Temple–Kato bounds from the top down for a Morse-like well

A particle on the line has H = −d²/dx² + V with V = e^(−4x) + e^(−2x) − 10e^(−x) (ħ²/2m = 1). E₀ < E₁ < … are its levels. Starting from a crude lower bound on E₂, enclose E₁ and then E₀.

Bounds are rounded outwards (lower ones down, upper ones up), and energy variances are rounded up. Gaps and percentages come from the rounded numbers as printed.

Put y = e^(−x) > 0, so that y′ = −y and V = y⁴ + y² − 10y.

Let E₂ mean the edge of the continuum if there is no third level. The Morse potential V₀ = 49y²/9 − 245y/18 has levels eₙ = −(29/12 − n)² for n < 29/12, and a continuum from 0. Since
  V − V₀ = y⁴ − 40y²/9 + 65y/18 = y²(y − 5/4)² + (5/2)y(y − 173/144)² + 115y/41472 ≥ 0
min–max gives E₂ ≥ −25/144 > −1/5.

Write η for a state's mean energy and σ² for its variance. For χ = (1/y − 3/2)φ with φ = y² e^(−3y), (H + 1)χ = (−3y⁴/2 + y³ + 12y² − 31y/2 + 7/2)φ. Averaging over the normalized φ², ⟨yⁿ⁺¹⟩/⟨yⁿ⟩ = (n + 4)/6, so ⟨1/y²⟩ = 6, ⟨1/y⟩ = 2, ⟨y⟩ = 2/3, ⟨y²⟩ = 5/9, ⟨y³⟩ = 5/9, ⟨y⁴⟩ = 35/54, ⟨y⁵⟩ = 70/81, ⟨y⁶⟩ = 35/27, ⟨y⁷⟩ = 175/81 and ⟨y⁸⟩ = 1925/486. Then
  ‖χ‖² = ⟨9/4 − 3/y + 1/y²⟩ = 9/4 − 6 + 6 = 9/4
  (χ, (H + 1)χ) = ⟨9y⁴/4 − 3y³ − 17y² + 141y/4 − 83/4 + 7/(2y)⟩ = 35/24 − 5/3 − 85/9 + 47/2 − 83/4 + 7 = 7/72
  ‖(H + 1)χ‖² = ⟨9y⁸/4 − 3y⁷ − 35y⁶ + 141y⁵/2 + 205y⁴/2 − 365y³ + 1297y²/4 − 217y/2 + 49/4⟩ = 1925/216 − 175/27 − 1225/27 + 1645/27 + 7175/108 − 1825/9 + 6485/36 − 217/3 + 49/4 = 367/216
so η₁ = −1 + (7/72)/(9/4) = −155/162 and σ₁² = (367/216)/(9/4) − (7/162)² < 0.754. As (H − E₁)(H + 1/5) ≥ 0, E₁ ≥ −155/162 − 0.754/(−1/5 + 155/162) > −1.954.

Now E₁ ≥ −2 serves in Temple's inequality for the lowest level. For ψ = (1 − y/5)φ with φ = y³ e^(−3y), (H + 5)ψ = (−y⁵/5 + y⁴ + 8y³/5 − 57y²/5 + 66y/5 − 4)φ. Averaging over the normalized φ², ⟨yⁿ⁺¹⟩/⟨yⁿ⟩ = (n + 6)/6, so ⟨y⟩ = 1, ⟨y²⟩ = 7/6, ⟨y³⟩ = 14/9, ⟨y⁴⟩ = 7/3, ⟨y⁵⟩ = 35/9, ⟨y⁶⟩ = 385/54, ⟨y⁷⟩ = 385/27, ⟨y⁸⟩ = 5005/162, ⟨y⁹⟩ = 35035/486 and ⟨y¹⁰⟩ = 175175/972. Then
  ‖ψ‖² = ⟨y²/25 − 2y/5 + 1⟩ = 7/150 − 2/5 + 1 = 97/150
  (ψ, (H + 5)ψ) = ⟨y⁶/25 − 2y⁵/5 + 17y⁴/25 + 97y³/25 − 351y²/25 + 14y − 4⟩ = 77/270 − 14/9 + 119/75 + 1358/225 − 819/50 + 14 − 4 = −19/675
  ‖(H + 5)ψ‖² = ⟨y¹⁰/25 − 2y⁹/5 + 9y⁸/25 + 194y⁷/25 − 638y⁶/25 − 212y⁵/25 + 821y⁴/5 − 7844y³/25 + 6636y²/25 − 528y/5 + 16⟩ = 7007/972 − 7007/243 + 1001/90 + 14938/135 − 24563/135 − 1484/45 + 5747/15 − 109816/225 + 7742/25 − 528/5 + 16 = 2947/8100
so η = −5 + (−19/675)/(97/150) = −4403/873 and σ² = (2947/8100)/(97/150) − (38/873)² < 0.561. Thus E₀ ≥ −4403/873 − 0.561/(−2 + 4403/873) > −5.228.

Since E₀ ≤ −4403/873, also (H + 4403/873)(H − E₁) ≥ 0, and χ gives Kato's E₁ ≤ −155/162 + 0.754/(−155/162 + 4403/873) < −0.772.

So −5.228 ≤ E₀ ≤ −5.043, a gap of 5.4% of the zero-point energy (3.42). Numerically (uncertified) E₀ ≈ −5.0770. On the same scale the lower bound misses it by 4.4%, and the upper by 0.99%. The interval −1.954 ≤ E₁ ≤ −0.772, around the numerical −1.1505, is 30% of the numerical spacing.